The best order of 4 unequal parallel dipoles in a linear harmonic trap

4 classical particles move on the x axis: 1 of kind A (moment q = 1, trap energy 0.5x²), 1 of kind B (moment q = 4, trap energy 2x²), 1 of kind C (moment q = 6, trap energy 3x²) and 1 of kind D (moment q = 9, trap energy 4.5x²). A pair at distance r adds qq′/r³. Find the order in the ground state, and enclose its energy E₀.

Bounds, including the cost of other orders, are rounded outwards (lower ones down, upper ones up), and the closest rival's energy down and its slack up. Percentages come from the printed bounds.

Clusters first. Write each trap energy as kx²/2. The k total 20, so Lagrange's identity bounds the trap energy below by Σ_pairs kk′r²/40, and each pair can be minimized alone.
pair | number | energy | best r | minimum
AB | 1 | (1/10)r² + 4/r³ | 2.268 | 0.8573
AC | 1 | (3/20)r² + 6/r³ | 2.268 | 1.2859
AD | 1 | (9/40)r² + 9/r³ | 2.268 | 1.9288
BC | 1 | (3/5)r² + 24/r³ | 2.268 | 5.1435
BD | 1 | (9/10)r² + 36/r³ | 2.268 | 7.7153
CD | 1 | (27/20)r² + 54/r³ | 2.268 | 11.5729
So E₀ ≥ 28.50. The sum of a triple's three such pair energies has the minimum (certified as below) ACB 8.305 (×1), ADB 11.579 (×1), ADC 16.337 (×1), BDC 30.170 (×1). Each pair lies in 2 triples, and dividing the total by 2 gives E₀ ≥ 33.19.

In a fixed order each pair energy is convex in x′ − x, so it lies above its tangent at trial positions, a constant force 3qq′/r⁴. The particles then decouple. With G the net force on one from the others, minimizing kx²/2 − Gx gives E ≥ E_trial − Σ (kx − G)²/(2k) for that whole order. Take ACDB at −3.12, −1.55, 0.38, 2.25. For each later particle, a row gives the distance, the pair energy and the force on that particle.
A₁ | 1.57, 1.55, 2.963 | 3.5, 0.21, 0.18 | 5.37, 0.026, 0.014
C₂ | 1.93, 7.511, 11.676 | 3.8, 0.437, 0.345
D₃ | 1.87, 5.505, 8.832
particle | G | kx | slack
A₁ | −3.157 | −3.12 | 0.00068
C₂ | −9.058 | −9.3 | 0.0049
D₃ | 3.024 | 3.42 | 0.0087
B₄ | 9.191 | 9 | 0.0046
The rows' pair energies sum to 1.786 + 7.948 + 5.505, and the trap adds 22.850. The minimum for ACDB is therefore in [38.070, 38.090].

trial for ACDB | lower | upper | gap/E₀
equal spacing 1.8 from −3.2, matched to the equilibrium | 34.3 | 38.6 | 11%
equilibrium rounded to 0.1 | 37.94 | 38.12 | 0.47%
equilibrium rounded to 0.01 | 38.070 | 38.090 | 0.053%
equilibrium rounded to 0.001 | 38.087900 | 38.087992 | 0.00024%
Measured from the final upper bound, the cluster bounds leave 25% and 13%.

The closest rival, ABDC, taken at −3.29, −1.87, −0.07, 1.89, has the unbalanced forces 0.062, −0.217, 0.192, 0.022, so it can't go below its energy less its slack, 38.650 − 0.010 = 38.64. Certifying all 12 orders (up to reflection) at their equilibria, in interval arithmetic, took 0.01 s.
rank | order | spacings | E, at least
1 | ACDB | 1.57, 1.92, 1.88 | 38.087983
2 | ABDC | 1.41, 1.81, 1.96 | 38.649
3 | ADCB | 1.76, 1.88, 1.69 | 39.17
4 | ABCD | 1.40, 1.62, 1.88 | 40.70
5 | ADBC | 1.75, 1.71, 1.60 | 41.05
6 | BADC | 1.14, 1.35, 1.95 | 41.12
7 | BDAC | 1.86, 1.31, 1.21 | 41.57
8 | ACBD | 1.55, 1.57, 1.71 | 41.97
9 | BACD | 1.12, 1.19, 1.87 | 43.51
10 | BCAD | 1.66, 1.16, 1.29 | 43.98
11 | CABD | 1.17, 1.04, 1.68 | 46.35
12 | CBAD | 1.57, 1.03, 1.27 | 46.42
The first equilibrium's energy is at most 38.087984. So 38.087983 ≤ E₀ ≤ 38.087984, and the ground state is ACDB. Any inequivalent order costs at least 0.56 more, about 1.5% of E₀.